Ground-state bootstrap of an anharmonic well in a magnetic field

A spinless particle of unit mass and charge moves in ℝ², with ħ = 1, in a uniform field B = 2 across the plane. H = ½(p − A)² + V, with A = ½B(−y, x) and
  V = −3(x² + y²) + (x² + y²)² + 3x²y² + 0.5(x³ − 3xy²).
Bound the ground energy E₀ on both sides.

Bounds, including those on V and trial energies, are rounded outwards (lower ones down, upper ones up). Widths, growth factors and percentages come from the printed numbers, and keep two significant digits.

Expanded,
  H = 0.5p_x² + 0.5p_y² − xp_y + yp_x + x⁴ + 5x²y² + y⁴ + 0.5x³ − 1.5xy² − 2.5x² − 2.5y².
Means are averaged over the symmetry y → −y with complex conjugation. The equations of motion are
  i[H, x] = p_x + y
  i[H, y] = p_y − x
  i[H, p_x] = p_y − 4x³ − 10xy² − 1.5x² + 1.5y² + 5x
  i[H, p_y] = −p_x − 10x²y − 4y³ + 3xy + 5y
and stationarity gives
  O = y: ⟨p_y⟩ − ⟨x⟩ = 0
  O = p_x: ⟨p_y⟩ − 4⟨x³⟩ − 10⟨xy²⟩ − 1.5⟨x²⟩ + 1.5⟨y²⟩ + 5⟨x⟩ = 0
  O = xy: ⟨xp_y⟩ + ⟨yp_x⟩ − ⟨x²⟩ + ⟨y²⟩ = 0
  O = xp_x: ⟨p_x²⟩ + ⟨xp_y⟩ + ⟨yp_x⟩ − 4⟨x⁴⟩ − 10⟨x²y²⟩ − 1.5⟨x³⟩ + 1.5⟨xy²⟩ + 5⟨x²⟩ = 0
  O = yp_y: ⟨p_y²⟩ − ⟨xp_y⟩ − ⟨yp_x⟩ − 10⟨x²y²⟩ − 4⟨y⁴⟩ + 3⟨xy²⟩ + 5⟨y²⟩ = 0
No operator lowers the ground energy, so ⟨O†[H, O]⟩ ≥ 0:
  O = x − iy: −⟨xp_y⟩ + ⟨yp_x⟩ + ⟨x²⟩ + ⟨y²⟩ + 1 ≥ 0
  O = p_x + ip_y: −⟨p_x²⟩ − ⟨p_y²⟩ + 4⟨x³p_y⟩ − 10⟨x²yp_x⟩ + 10⟨xy²p_y⟩ − 4⟨y³p_x⟩ + 1.5⟨x²p_y⟩ + 3⟨xyp_x⟩ − 1.5⟨y²p_y⟩ − 5⟨xp_y⟩ + 5⟨yp_x⟩ + 11⟨x²⟩ + 11⟨y²⟩ − 5 ≥ 0
  O = p_x − ip_y: ⟨p_x²⟩ + ⟨p_y²⟩ − 4⟨x³p_y⟩ + 10⟨x²yp_x⟩ − 10⟨xy²p_y⟩ + 4⟨y³p_x⟩ − 1.5⟨x²p_y⟩ − 3⟨xyp_x⟩ + 1.5⟨y²p_y⟩ + 5⟨xp_y⟩ − 5⟨yp_x⟩ + 11⟨x²⟩ + 11⟨y²⟩ − 5 ≥ 0
  O = p_x − ix: −⟨p_x²⟩ + ⟨xp_y⟩ − ⟨yp_x⟩ − 4⟨x⁴⟩ − 10⟨x²y²⟩ − 1.5⟨x³⟩ + 1.5⟨xy²⟩ + 11⟨x²⟩ + 5⟨y²⟩ + 1.5⟨x⟩ − 2 ≥ 0
  O = p_y − iy: −⟨p_y²⟩ + ⟨xp_y⟩ − ⟨yp_x⟩ − 10⟨x²y²⟩ − 4⟨y⁴⟩ + 3⟨xy²⟩ + 5⟨x²⟩ + 11⟨y²⟩ − 1.5⟨x⟩ − 2 ≥ 0
Products of x and p are Weyl-ordered.

The lowest Landau level and V ≥ −3.416, which a sum of squares proves, give E₀ ≥ −2.416. With mixed moments, H equals −1.6 + v†Gv, where the positive pivots of G's Gaussian elimination show that it is a sum of squares:
  v = (p_y, ip_x, y², ixy, x², iy, x, 1), G = [0.5, −0.392, 0, 0.739, 0, −0.618, −0.5, 0; −0.392, 0.5, −0.019, 0, 0.069, 0.5, 0.586, −0.009; 0, −0.019, 1, −0.057, 0.972, −0.002, 0.155, −1.64; 0.739, 0, −0.057, 3.056, 0.209, −0.905, −0.15, −0.028; 0, 0.069, 0.972, 0.209, 1, 0.005, 0.25, −1.62; −0.618, 0.5, −0.002, −0.905, 0.005, 0.78, 0.633, 0; −0.5, 0.586, 0.155, −0.15, 0.25, 0.633, 0.74, −0.3005; 0, −0.009, −1.64, −0.028, −1.62, 0, −0.3005, 2.804], pivots ≈ 0.50, 0.19, 1.0, 0.22, 0.015, 0.0083, 0.0080, 0.10
So E₀ ≥ −1.6.

By themselves, squares O†O with O above weight 2 add nothing, since their leading terms can't cancel. They count in the rows that impose both ⟨O†O⟩ ≥ 0 and ⟨O†[H, O]⟩ ≥ 0. The weights are 1 for x and y and 2 for each momentum. The table has the least and greatest ⟨H⟩ that the constraints allow, for all O up to a weight, from exactly checked semidefinite duals. The width between them is relative to E₀ − min V ≈ 3.41.

constraints | free moments | lower | upper | width | seconds
squares only | 16 | −1.47 | none | — | 0.02
both, weight 2 | 13 | −1.47 | 0.58 | 0.60 | 0.05
both, weight 3 | 27 | −0.19 | 0.42 | 0.18 | 0.1
both, weight 4 | 43 | −0.0147 | 0.18 | 0.057 | 0.5
both, weight 5 | 70 | −0.010241 | 0.001 | 0.0033 | 2
both, weight 6 | 99 | −0.0101820 | −0.010140 | 1.2×10⁻⁵ | 12
both, weight 7 | 143 | −0.01018087 | −0.01018065 | 6.5×10⁻⁸ | 58

A trial state with 46 oscillator states a mode gives E₀ ≤ −0.01018084. With constraints left out at weight 5, each bound's distance from the opposite end of the best interval, [−0.01018087, −0.01018084], grows by the factor in brackets:

restriction | lower | upper
momenta appear in no product | −0.29 (×4700) | 0.48 (×44)
no product of two momenta | −0.026 (×260) | 0.18 (×17)
no O above weight 2 mixes variables | −0.22 (×3500) | 0.36 (×33)
⟨O†[H, O]⟩ ≥ 0 only to weight 4, stationarity kept | −0.0147 (×75) | 0.18 (×17)
⟨O†O⟩ only to weight 4 | −0.01107 (×15) | 0.070 (×7.2)

With ⟨H⟩ at most the trial state's energy, the constraints bound other means, beside uncertified values.

mean of | certified at weight 5 | an optimum with squares only
L = xp_y − yp_x | [0.4242, 0.4265] | 0.87
x² + y² | [1.0644, 1.0655] | 1.66
x | [−0.5421, −0.5398] | −0.087
x² − y² | [0.4277, 0.4300] | −0.37
(x² + y²)² | [1.8012, 1.8041] | 2.79

The trial states (x + iy)ᵐ exp(−(x² + y²)/4v) have energies
  m = 0: 0.25/v − 5v + 11v² ≤ 0.306 at v = 0.33
  m = 1: 0.5/v − 1 − 10v + 33v² ≤ 0.554 at v = 0.26
At B = 0, weight 5 and a trial state put the ground energy in [−0.387644, −0.387599], so the diamagnetic shift is in [0.3774181, 0.3774632]. Keeping the zero-field state adds B²⟨x² + y²⟩/8 ≈ 0.515, which is 36% above the shift's upper bound. In other fields, at weight 5:

B | E₀ | ⟨xp_y − yp_x⟩
1 | [−0.2841, −0.2785] | [0.1055, 0.1127]
3 | [0.29, 0.52] | [0.50, 1.37]
4 | [0.60, 0.91] | [1.0, 2.2]